LiHe₃⁸⁺ as a trapezoid: a lower bound from the local energy, built term by term

An electron moves around these fixed nuclei, with positions (x, y, z) in bohr:
  1: charge 3 at (−0.109, 0.125, 0)
  2: charge 2 at (−0.109, −0.275, 0)
  3: charge 2 at (0.239, 0.325, 0)
  4: charge 2 at (0.239, −0.475, 0)
E is the ground-state energy. In atomic units, without the constant repulsion between the nuclei, H = −∇²/2 + V, where V is the sum over the nuclei of −(charge)/(distance from the nucleus). Write Δ for ∇².
A variational calculation with many Gaussians gives E ≈ −17.02 (computed). The task is to prove a lower bound without a basis set.

Terms that are alike share a coefficient, and are written as sums:
  Σ is over all the nuclei
  Σ_A is over nucleus 1
  Σ_B is over nucleus 2
  Σ_C is over nucleus 3
  Σ_D is over nucleus 4
  Σ_K is over the pair (1, 2), 0.40 apart
  Σ_L is over the pair (1, 3), 0.40 apart
  Σ_M is over the pair (2, 4), 0.40 apart
  Σ_N is over the pair (3, 4), 0.80 apart
Inside a sum, a is the electron's distance from the first nucleus and b from the second. So |∇a| = 1 and Δa = 2/a, and c = ∇a·∇b is the cosine of the angle between the directions to the two nuclei. Also r² = x² + y² + z².

The local energy of φ = exp(−S) is
  W = Hφ/φ = V + ΔS/2 − |∇S|²/2.
For any state ψ, integration by parts gives ⟨ψ|H − W|ψ⟩ = ∫|∇ψ − ψ∇φ/φ|²/2 ≥ 0, so E ≥ inf W (Barta's inequality). Here S must be finite inside the region. It may have cusps, but no kink across a surface, which would add a delta function to W. W is concave in the coefficients of S, so optimizing them is a convex problem with one constraint for each configuration, and only a few constraints are active. Adding a multiple of f to S changes W at the rate Δf/2 − ∇S·∇f. It can raise the best bound by at most its coefficient times the sum of these rates, weighted by the active constraints' Lagrange multipliers. Limits are for ε → 0⁺. Where W diverges, the constraint is that its leading coefficient is not negative, and the rates are those of that coefficient. The rates use the printed coefficients. Multipliers and optimized values are only computed. The multipliers add up to 1, apart from those where W diverges, and negligible ones are left out. “Proved” means that W ≥ the bound was verified for all configurations by interval arithmetic on boxes, with 1/r as a coordinate far away, and with each pole bounded through its coefficient. Proved bounds are rounded down, and the gaps and their percentages come from the bounds and E as printed.

Start with S = α Σ_A(a) + β Σ_B(a) + γ Σ_C(a) + δ Σ_D(a), a product of orbitals on all the nuclei. W's poles at the nuclei must not be negative, so α ≥ 3, β ≥ 2, γ ≥ 2 and δ ≥ 2. But far away all the ∇a are parallel, so |∇S|² tends to at least 81, and the best bound is only −81/2. S needs each cusp only near its own nucleus.

Each new term comes from a scan of simple ones, with additive constants sized from the variational calculation. Every candidate in turn is added, with all the coefficients roughly optimized, and one is picked by how close its bound comes to the computed E, with a penalty for a long formula. The other candidates shown are sampled afterwards, favouring those that gain, but leaving out any that beat it or nearly tie. Pairs of the candidates shown are tried too, though some may be skipped. A pair is kept only if it looks clearly better than those tried that include the term picked and have no tiny coefficient. The search also tries dropping a term that it added earlier. These tries are reported only when they are adopted.

Round 1. About 390 candidates are tried for a term ηf, including these:
  f = Σ_K(ab/(0.3 + a + b)), Δf = Σ_K(2a/(b(0.3 + a + b)) + 2b/(a(0.3 + a + b)) + 2c/(0.3 + a + b) − 2a(2 + c)/(0.3 + a + b)² − 2b(2 + c)/(0.3 + a + b)² + 4ab(1 + c)/(0.3 + a + b)³).
  f = ln(2 Σ_A(exp(−2.5a)) + Σ_B(exp(−2.5a)) + Σ_C(exp(−2.5a)) + Σ_D(exp(−2.5a))).
  f = Σ_L(ln(a + b)), Δf = Σ_L(2/(a(a + b)) + 2/(b(a + b)) − 2(1 + c)/(a + b)²).
  f = Σ_N((a − b)²/(a + b)²), Δf = Σ_N(4(a − b)/(a(a + b)²) − 4(a − b)/(b(a + b)²) + 4(1 − c)/(a + b)² − 4(a − b)²/(a(a + b)³) − 4(a − b)²/(b(a + b)³) + 12(1 + c)(a − b)²/(a + b)⁴).
  f = 1/Σ(1/(2 + a)), for which, with m for the sum, ∇m = Σ((−1/(2 + a)²)∇a), Δm = Σ(2/(2 + a)³ − 2/(a(2 + a)²)) and Δf = 2|∇m|²/m³ − Δm/m².
  f = Σ_N((a − b)³), Δf = Σ_N(−6a²/b + 30a + 6b²/a − 30b − 12ac + 12bc).
  f = ln(Σ(exp(−6a))), for which, with m for the sum, ∇m = Σ((−6 exp(−6a))∇a), Δm = Σ((36 − 12/a) exp(−6a)) and Δf = Δm/m − |∇m|²/m².
With all the coefficients optimized again:
  f | best η | bound
  Σ_K(ab/(0.3 + a + b)) | 4.2 | −25.6
  ln(2 Σ_A(exp(−2.5a)) + Σ_B(exp(−2.5a)) + Σ_C(exp(−2.5a)) + Σ_D(exp(−2.5a))) | −1.6 | −17.6
  Σ_L(ln(a + b)) | 0.65 | −36.4
  Σ_N((a − b)²/(a + b)²) | −1.0 | −29.0
  1/Σ(1/(2 + a)) | 44 | −18.0
  Σ_N((a − b)³) | no gain (meaning under about 1% of what is left to gain)
  ln(Σ(exp(−6a))) | −0.34 | −18.8
Keep ln(2 Σ_A(exp(−2.5a)) + Σ_B(exp(−2.5a)) + Σ_C(exp(−2.5a)) + Σ_D(exp(−2.5a))), so that S = α Σ_A(a) + β Σ_B(a) + γ Σ_C(a) + δ Σ_D(a) + η ln(2 Σ_A(exp(−2.5a)) + Σ_B(exp(−2.5a)) + Σ_C(exp(−2.5a)) + Σ_D(exp(−2.5a))).
With η = −1.6, δ = 0.03, γ = 0.22, β = 0.44 and α = 0.4, E ≥ −17.64 is proved, which leaves a gap of 0.62 to the computed E.
At the optimum, the active constraints are:
  (1) (0.1, 0.01, 0.22), 0.32 from nucleus 1: multiplier 0.49
  (2) (−0.169, 0.266, 0), 0.15 from nucleus 1: multiplier 0.26
  (3) (−0.166, −0.426, 0), 0.16 from nucleus 2: multiplier 0.25

Round 2. About 310 candidates are tried for a term ζf, including these:
  f = Σ_M(ln(0.3 + (a − b)²)), Δf = Σ_M(4(a − b)/(a(0.3 + (a − b)²)) − 4(a − b)/(b(0.3 + (a − b)²)) + 4(1 − c)/(0.3 + (a − b)²) + 8(a − b)²(c − 1)/(0.3 + (a − b)²)²).
  f = Σ_K(a/(1 + b)), Δf = Σ_K(2/(a(1 + b)) − 2a/(b(1 + b)²) − 2c/(1 + b)² + 2a/(1 + b)³).
  f = ln(Σ(1/(0.5 + a²))), for which, with m for the sum, ∇m = Σ((−2a/(0.5 + a²)²)∇a), Δm = Σ(8a²/(0.5 + a²)³ − 6/(0.5 + a²)²) and Δf = Δm/m − |∇m|²/m².
  f = Σ_K(ln(0.3 + ab)), Δf = Σ_K(2a/(b(0.3 + ab)) + 2b/(a(0.3 + ab)) + 2c/(0.3 + ab) − a²/(0.3 + ab)² − b²/(0.3 + ab)² − 2abc/(0.3 + ab)²).
  f = Σ_K(ln(a + b)), Δf = Σ_K(2/(a(a + b)) + 2/(b(a + b)) − 2(1 + c)/(a + b)²).
With all the coefficients optimized again:
  f | rates at (1), (2), (3) | weighted sum | best ζ | bound
  Σ_M(ln(0.3 + (a − b)²)) | 2.6, −1.4, 1.5 | 1.3 | 0.048 | −17.58
  Σ_K(a/(1 + b)) | −0.18, 1.2, −3.1 | −0.55 | −0.57 | −17.41
  ln(Σ(1/(0.5 + a²))) | −1.0, 0.10, 0.093 | −0.44 | −0.36 | −17.51
  Σ_K(ln(0.3 + ab)) | 0.049, 3.0, 2.5 | 1.4 | 0.19 | −17.44
  Σ_K(ln(a + b)) | −2.4, −4.1, −4.4 | −3.3 | −0.088 | −17.34
Keep Σ_K(ln(a + b)), so that S = α Σ_A(a) + β Σ_B(a) + γ Σ_C(a) + δ Σ_D(a) + η ln(2 Σ_A(exp(−2.5a)) + Σ_B(exp(−2.5a)) + Σ_C(exp(−2.5a)) + Σ_D(exp(−2.5a))) + ζ Σ_K(ln(a + b)).
With ζ = −0.09, η = −1.57, δ = 0.06, γ = 0.22, β = 0.55 and α = 0.55, E ≥ −17.36 is proved, which leaves a gap of 0.34.
At the optimum, the active constraints are:
  (1) (0.08, 0.04, 0.26), 0.33 from nucleus 1: multiplier 0.47
  (2) (−0.18, −0.44, 0), 0.18 from nucleus 2: multiplier 0.19
  (3) (0.34, 0.45, 0), 0.16 from nucleus 3: multiplier 0.12
  (4) (−0.1, 0.02, 0), 0.11 from nucleus 1: multiplier 0.12
  (5) (−0.18, 0.28, 0), 0.17 from nucleus 1: multiplier 0.1

Round 3. About 300 candidates are tried for a term κf, including these:
  f = Σ_L(ln(a + b)).
  f = Σ_L(1/(a + b)), Δf = Σ_L(−2/(a(a + b)²) − 2/(b(a + b)²) + 4(1 + c)/(a + b)³).
  f = Σ_K(1/(a² + b²)), Δf = Σ_K(−12/(a² + b²)² + 8a²/(a² + b²)³ + 8b²/(a² + b²)³ + 16abc/(a² + b²)³).
  f = z²/(0.1 + r²)², Δf = 2/(0.1 + r²)² − 28z²/(0.1 + r²)³ + 24r²z²/(0.1 + r²)⁴.
  f = Σ_N(ln(a² + b²)), Δf = Σ_N(12/(a² + b²) − 4a²/(a² + b²)² − 4b²/(a² + b²)² − 8abc/(a² + b²)²).
  f = ln(Σ(a)), for which, with m for the sum, ∇m = Σ((1)∇a), Δm = Σ(2/a) and Δf = Δm/m − |∇m|²/m².
  f = Σ_M(ab/(a + b)), Δf = Σ_M(2a/(b(a + b)) + 2b/(a(a + b)) + 2c/(a + b) − 2a(2 + c)/(a + b)² − 2b(2 + c)/(a + b)² + 4ab(1 + c)/(a + b)³).
With all the coefficients optimized again:
  f | rates at (1), (2), (3), (4), (5) | weighted sum | best κ | bound
  Σ_L(ln(a + b)) | −2.0, −4.8, −6.6, 9.9, −0.60 | −1.5 | −0.034 | −17.30
  Σ_L(1/(a + b)) | 6.1, 4.0, 15, −8.6, 7.4 | 5.1 | 0.0095 | −17.31
  Σ_K(1/(a² + b²)) | 45, 50, 14, −540, 52 | −27 | no gain
  z²/(0.1 + r²)² | −86, 9.4, 5.7, 82, 23 | −26 | −0.00062 | −17.33
  Σ_N(ln(a² + b²)) | 3.2, −6.2, −6.6, 7.5, −6.4 | −0.21 | no gain
  ln(Σ(a)) | −0.60, −3.2, −4.7, 11, −3.2 | −0.45 | −0.060 | −17.32
  Σ_M(ab/(a + b)) | −0.13, −0.11, −1.8, 2.4, −1.4 | −0.15 | −0.099 | −17.33
Keep Σ_L(ln(a + b)), so that S = α Σ_A(a) + β Σ_B(a) + γ Σ_C(a) + δ Σ_D(a) + η ln(2 Σ_A(exp(−2.5a)) + Σ_B(exp(−2.5a)) + Σ_C(exp(−2.5a)) + Σ_D(exp(−2.5a))) + ζ Σ_K(ln(a + b)) + κ Σ_L(ln(a + b)).
With κ = −0.034, ζ = −0.095, η = −1.59, δ = 0.08, γ = 0.22, β = 0.535 and α = 0.594, E ≥ −17.31 is proved, which leaves a gap of 0.29.
At the optimum, the active constraints with the largest multipliers, apart from those where W diverges, are:
  (1) (0.08, 0.09, 0.26), 0.32 from nucleus 1: multiplier 0.41
  (2) (−0.21, −0.46, 0), 0.21 from nucleus 2: multiplier 0.29
  (3) (−0.07, −0.01, 0), 0.14 from nucleus 1: multiplier 0.12
  (4) (0.34, 0.47, 0), 0.18 from nucleus 3: multiplier 0.1

Round 4. About 300 candidates are tried for a term νf, including these:
  f = Σ_N(1/(a + b)), Δf = Σ_N(−2/(a(a + b)²) − 2/(b(a + b)²) + 4(1 + c)/(a + b)³).
  f = ln(0.3 + r²), Δf = 6/(0.3 + r²) − 4r²/(0.3 + r²)².
  f = xy/√(0.03 + r²), Δf = 3r²xy/((0.03 + r²)²√(0.03 + r²)) − 7xy/((0.03 + r²)√(0.03 + r²)).
  f = Σ_D(1/(0.1 + a²)), Δf = Σ_D(8a²/(0.1 + a²)³ − 6/(0.1 + a²)²).
  f = Σ_D(1/(0.03 + a²)), Δf = Σ_D(8a²/(0.03 + a²)³ − 6/(0.03 + a²)²).
  f = Σ_L((a − b)³), Δf = Σ_L(−6a²/b + 30a + 6b²/a − 30b − 12ac + 12bc).
With all the coefficients optimized again:
  f | best ν | bound
  Σ_N(1/(a + b)) | 0.019 | −17.284
  ln(0.3 + r²) | no gain
  xy/√(0.03 + r²) | −0.031 | −17.267
  Σ_D(1/(0.1 + a²)) | 0.0079 | −17.236
  Σ_D(1/(0.03 + a²)) | 0.0013 | −17.275
  Σ_L((a − b)³) | no gain
Keep Σ_D(1/(0.1 + a²)), so that S = α Σ_A(a) + β Σ_B(a) + γ Σ_C(a) + δ Σ_D(a) + η ln(2 Σ_A(exp(−2.5a)) + Σ_B(exp(−2.5a)) + Σ_C(exp(−2.5a)) + Σ_D(exp(−2.5a))) + ζ Σ_K(ln(a + b)) + κ Σ_L(ln(a + b)) + ν Σ_D(1/(0.1 + a²)).
With ν = 0.008, κ = −0.043, ζ = −0.092, η = −1.61, δ = 0.093, γ = 0.24, β = 0.522 and α = 0.586, E ≥ −17.24 is proved, which leaves a gap of 0.22.

So far, S = 0.586 Σ_A(a) + 0.522 Σ_B(a) + 0.24 Σ_C(a) + 0.093 Σ_D(a) − 1.61 ln(2 Σ_A(exp(−2.5a)) + Σ_B(exp(−2.5a)) + Σ_C(exp(−2.5a)) + Σ_D(exp(−2.5a))) − 0.092 Σ_K(ln(a + b)) − 0.043 Σ_L(ln(a + b)) + 0.008 Σ_D(1/(0.1 + a²))
gives E ≥ −17.24. The gap is 1.3% of the binding energy, −E.

The search went further. Those steps are left out, as each gained little or was not proved, but they did lead to a better bound. The best one proved is E ≥ −17.219, which leaves a gap of 0.20, and comes from
  S = 0.59 Σ_A(a) + 0.54 Σ_B(a) + 0.26 Σ_C(a) + 0.074 Σ_D(a) − 1.6 ln(2 Σ_A(exp(−2.5a)) + Σ_B(exp(−2.5a)) + Σ_C(exp(−2.5a)) + Σ_D(exp(−2.5a))) − 0.09 Σ_K(ln(a + b)) − 0.045 Σ_L(ln(a + b)) + 0.007 Σ_D(1/(0.1 + a²)) − 0.12 Σ_M((a − b)³).